Free energy of the three-state Potts model with couplings of both signs on the prismatic pentagonal lattice with two types of bond

The infinite prismatic pentagonal lattice has sites A, B and C in each cell (x,y). With a bare letter meaning cell 0, the bonds of type 1 are the translates of A–B, A–B(−1,0) and C–C(1,0); those of type 2 are the translates of A–C(0,−1) and B–C. Each site has one of the colours a, b, c, and δᵢⱼ is 1 for equal colours and 0 otherwise. The Boltzmann weight has a factor (1/2)^δᵢⱼ for each bond of type 1 and 2^δᵢⱼ for each bond of type 2. Z sums these weights on a box of N sites with free boundaries. Bound p = lim (ln Z)/N, which is −βf per site.

Bounds are rounded outwards (lower ones down, upper ones up). Gaps and percentages come from the printed numbers.

The best product state found is uniform. By Gibbs–Bogoliubov, p is at least any state's entropy plus its mean log weight, here ln 3 + (1/3) ln(1/2) + (2/9) ln 2, so p ≥ 1.0215.

Order the sites by y, then x, then letter, and write the weight as a product of one factor W per site, which depends on that site and on a few earlier ones, its shield. Summing over the last site turns its W into a number R(shield), and so on backwards, so each site multiplies Z by between min R and max R. Moving a positive factor from some sites in one W to their translates in another leaves p unchanged, and can make R more even. Each site is numbered 0, and its shield 1, 2, … is the first k of its list, but always includes those before the semicolon, with which it interacts.
A: B(−1,0), C(0,−1); C(−1,0), C(1,−1), C(2,−1), C(3,−1), C(4,−1), C(−2,0)
B: A; C(−1,0), C(1,−1), C(2,−1), C(3,−1), C(4,−1), C(−2,0), C(5,−1)
C: B, C(−1,0); C(2,−1), C(1,−1), C(3,−1), C(4,−1), C(−2,0), C(5,−1)
Shield states are listed up to permuting the colours.

With nothing moved, only the sites that interact with site 0 matter.
A: W = (1/2)^(δ₀₁ − δ₀₂), so R(aa) = 3, R(ab) = 1/2 + 2 + 1 = 7/2.
B: W = (1/2)^δ₀₁, and R = 1/2 + 2 = 5/2 always.
C: W = (1/2)^(−δ₀₁ + δ₀₂), so R(aa) = 3, R(ab) = 2 + 1/2 + 1 = 7/2.
Hence 3 × 5/2 × 3 ≤ e^(3p) ≤ 7/2 × 5/2 × 7/2, and 1.037 ≤ p ≤ 1.141.

At k = 2, move factors from 1,2 of C to 0,2 of B.
A: W = (1/2)^(δ₀₁ − δ₀₂), so R(aa) = 3, R(ab) = 1/2 + 2 + 1 = 7/2.
B: W = (1/2)^δ₀₁ · (6/7)^δ₀₂, so R(aa) = 3/7 + 2 = 17/7, R(ab) = 1/2 + 6/7 + 1 = 33/14.
C: W = (1/2)^(−δ₀₁ + δ₀₂) · (7/6)^δ₁₂, and R = 3×7/6 = 7/2 always.
Hence 3 × 33/14 × 7/2 ≤ e^(3p) ≤ 7/2 × 17/7 × 7/2, and 1.069 ≤ p ≤ 1.131.

At k = 3, move factors from 1,2 of A to 0,3 of B; 1,3 of A to 1,0 of C; 1,2 of B to 0,3 of A and 1,2 of C to 0,2 of B.
A: W = (1/2)^(δ₀₁ − δ₀₂) · (71/61)^δ₁₂ · (109/108)^δ₁₃ · (32/31)^δ₀₃, so R(aaa) = 1.2126 + 2×1.1747 = 3.562, R(aab) = 2×1.164 + 1.201 = 3.529, R(aba) = 0.521 + 2.019 + 1.009 = 3.549, R(abb) = 0.500 + 2.065 + 1 = 3.565, R(abc) = 0.500 + 2.000 + 1.032 = 3.532.
B: W = (1/2)^δ₀₁ · (61/71)^δ₀₃ · (31/32)^δ₁₂ · (49/57)^δ₀₂, so R(aaa) = 0.3577 + 2×0.9688 ≈ 2.295, R(aab) = 0.416 + 0.832 + 0.969 = 2.217, R(aba) = 0.4296 + 0.8596 + 1 ≈ 2.289, R(abb) = 0.500 + 0.739 + 1 = 2.239, R(abc) = 0.500 + 0.860 + 0.859 = 2.219.
C: W = (1/2)^(−δ₀₁ + δ₀₂) · (108/109)^δ₀₁ · (57/49)^δ₁₂, so R(aaa) = R(aab) = 1.153 + 2×1.163 = 3.479, R(aba) = R(abb) = R(abc) = 1.982 + 0.500 + 1 = 3.482.
Hence, rounding outwards, 3.529 × 2.217 × 3.479 ≤ e^(3p) ≤ 3.565 × 2.296 × 3.482, and 1.101 ≤ p ≤ 1.117.

At k = 4, move factors from 1,2 of A to 0,3 of B; 2,4 of A to 2,0 of C; 1,2 of B to 0,3 of A; 1,3 of B to 0,4 of A and 1,2 of C to 0,2 of B.
A: W = (1/2)^(δ₀₁ − δ₀₂) · (76/65)^δ₁₂ · (110/111)^δ₂₄ · (39/38)^δ₀₃ · (32/31)^δ₀₄, so R(aaaa) = 3.5449, R(aaab) = R(aabc) = 3.5762, R(aaba) = 3.5440, R(aabb) = 3.5772, R(abaa) = 0.5297 + 2.0000 + 1 = 3.5297, R(abab) = 3.5454, R(abac) = 3.5454, R(abba) = 3.5688, R(abbb) = 0.495495 + 2.099757 + 0.990991 ≈ 3.5862, R(abbc) = 3.5849, R(abca) = 3.5424, R(abcb) = 3.5585, R(abcc) = 3.5594.
B: W = (1/2)^δ₀₁ · (65/76)^δ₀₃ · (38/39)^δ₁₂ · (31/32)^δ₁₃ · (43/50)^δ₀₂, so R(aaaa) = R(aaab) = 0.34714 + 2×0.94391 ≈ 2.2350, R(aaba) = R(aabb) = R(aabc) = 0.4190 + 0.8333 + 0.9744 = 2.2267, R(abaa) = R(abab) = R(abac) = 0.414268 + 0.833125 + 0.968750 ≈ 2.2161, R(abba) = R(abbb) = R(abbc) = 0.5000 + 0.7355 + 1 = 2.2355, R(abca) = R(abcb) = R(abcc) = 0.5000 + 0.8600 + 0.8553 = 2.2153.
C: W = (1/2)^(−δ₀₁ + δ₀₂) · (111/110)^δ₀₂ · (50/43)^δ₁₂, so R(aaaa) = R(aaab) = R(aaba) = R(aabb) = R(aabc) = 555/473 + 2×50/43 = 1655/473, and otherwise R = 771/220.
Hence, rounding outwards, 3.5297 × 2.2152 × 1655/473 ≤ e^(3p) ≤ 3.5863 × 2.2356 × 771/220, and 1.1030 ≤ p ≤ 1.1119.

Next, arbitrary moved factors are optimized for each side separately, the lower one by a local search. The upper bound is then the Markov entropy decomposition, which replaces the entropy per site by that of a site given its shield. Gaps are relative to Δ = p − 1.0216, the gain over uniformly random states, which is 0.0858 at the midpoint of the best bounds.
k | shield states | p ≥ | p ≤ | gap/Δ | time
1 | 5 | 1.037 | 1.141 | 121% | 0.05 s
2 | 6 | 1.069 | 1.131 | 72% | 0.05 s
3 | 15 | 1.103 | 1.116 | 15% | 0.06 s
4 | 42 | 1.10719 | 1.10764 | 0.52% | 0.07 s
5 | 123 | 1.107383 | 1.107475 | 0.11% | 0.09 s
6 | 366 | 1.107402 | 1.107467 | 0.076% | 0.1 s
7 | 1,095 | 1.107416 | 1.107433 | 0.020% | 0.7 s
8 | 3,282 | 1.1074224 | 1.1074285 | 0.0071% | 13 s

Adding C(1,−1) for A, C(2,−1) for B and C(1,−1) for C at k = 4 divides the gap by 29, while adding C(3,−1) for A, C(4,−1) for B and C(4,−1) for C at k = 6 removes 29% of it. The Bethe approximation, 1.10808, lies 0.76% of Δ above the best upper bound. At k = 6, the upper bound is 1.141 with nothing moved, no better with one-site factors, 1.107922 with pairs, 1.107482 with triples and 1.107467 with four-site factors, as with all factors.

The local distribution that attains the k = 8 upper bound has, uncertified, ⟨δᵢⱼ⟩ = 0.202 on type 1 and ⟨δᵢⱼ⟩ = 0.497 on type 2, against 0.333 and 0.333 in the product state. With the weight 2^(δᵢⱼ) changed to w^(δᵢⱼ), the bounds on p are these.
w | product state ≥ | k = 6 ≥ | k = 6 ≤
5/4 | 0.917 | 0.9695865 | 0.9695958
3/2 | 0.957 | 1.018832 | 1.018861
5/3 | 0.981 | 1.049708 | 1.049751
2 | 1.021 | 1.107402 | 1.107467
5/2 | 1.071 | 1.185423 | 1.185494
3 | 1.111 | 1.255164 | 1.255257
5 | 1.246 | 1.47766 | 1.47818